Gap of a frustration-free condensate with 2 modes

N bosons with annihilators a, b have the Hamiltonian H/N, where H = B₁†B₁ + 2B₂†B₂ + 3B₃†B₃ and
B₁ = 2a² − ab
B₂ = 4a² − b²
B₃ = 2ab − b²
Bound the least nonzero level Δ as N → ∞.

All bounds are rounded outwards (lower ones down, upper ones up). The percentage width comes from the printed bounds.

H is a sum of positive terms hᵢⱼ, one for each pair of particles. On monomials in the creation operators it acts by differentiation, and is an integer matrix. Two particles: H = [[72,−2,−16], [−4,13,−12], [−16,−6,10]] on a²,ab,b². So a pair term has norm at most 75.895.

Upper bounds. A condensate φ on which every B vanishes has zero energy. Move one boson to an eigenvector of the weighted sum of ∇B∇Bᵀ/|φ|². That state is an eigenstate of H/N up to an error of order 1/√N, so each nonzero eigenvalue x is at least Δ. For example, by amplitudes a:b,
1:2 has [[36,−18], [−18,9]], x(x − 45) = 0, so Δ ≤ 45.

Lower bounds. H² sums products of pair terms that coincide (≥ 0), share one particle (T) or are disjoint (R ≥ 0). If T + tR ≥ κH for n particles and some fixed t, averaging over the n-subsets of N particles gives T + tR(n − 3)/(N − 3) ≥ κH(N − 2)/(n − 2). For large N the left side is at most H², so Δ ≥ κ/(n − 2). For n = 3, κ is the least generalized eigenvalue away from the zero mode. On the class of connected states on which H acts:
a³,a²b,ab²,b³: H = [[216,−4,−16,0], [−12,98,−16,−48], [−48,−16,36,−36], [0,−16,−12,30]], T = [[31128,−852,−2680,768], [−2556,4730,−1016,−1704], [−8040,−1016,1826,−972], [768,−568,−324,816]], 14κ³ − 3095κ² + 172625κ − 2624500 = 0, κ = 25.57
So Δ ≥ 25.5.
For n = 4, t = 1, κ is the least generalized eigenvalue away from the zero mode. On the class of connected states on which H acts:
a⁴,a³b,a²b²,ab³,b⁴: H = [[432,−6,−16,0,0], [−24,255,−20,−48,0], [−96,−30,134,−42,−96], [0,−48,−28,69,−72], [0,0,−16,−18,60]], T + R = [[155616,−3420,−7648,960,1536], [−13680,50982,−5544,−10848,5376], [−45888,−8316,15932,−4500,−7872], [3840,−10848,−3000,7506,−5328], [1536,1344,−1312,−1332,3864]], κ = 60.39
So Δ ≥ 30.1.

Lower bounds on Δ as n grows. Knabe's version uses only the n-particle gap ε and the pair term's norm, and the other columns are κ/(n − 2):
n | largest matrix | gap ε of H ≥ | Knabe (ε − 75.895)/(n − 2) | t = 0 | t = 1 | t = 100 | seconds
3 | 4 | 50.79 | none | 25.5 | 25.5 | 25.5 | 0.02
4 | 5 | 93.44 | 8.7725 | 25.9 | 30.1 | 44.55 | 0.01
5 | 6 | 143.1 | 22.4 | 26.2 | 33.6 | 44.80 | 0.01
7 | 8 | 243.1 | 33.441 | 26.5 | 37.8 | 44.906 | 0.01
10 | 11 | 382.6 | 38.3 | 26.8 | 40.5 | 44.947 | 0.01
15 | 16 | 609.6 | 41.0 | 26.9 | 42.2 | 44.969 | 0.02
25 | 26 | 1060 | 42.7 | 27.0 | 43.4 | 44.983 | 0.02

So 44.983 ≤ Δ ≤ 45, a width of 0.038% of the upper bound. A worst state (uncertified) at n = 25, t = 100 has mean composition 22:78%, against 20:80% for the best condensate above.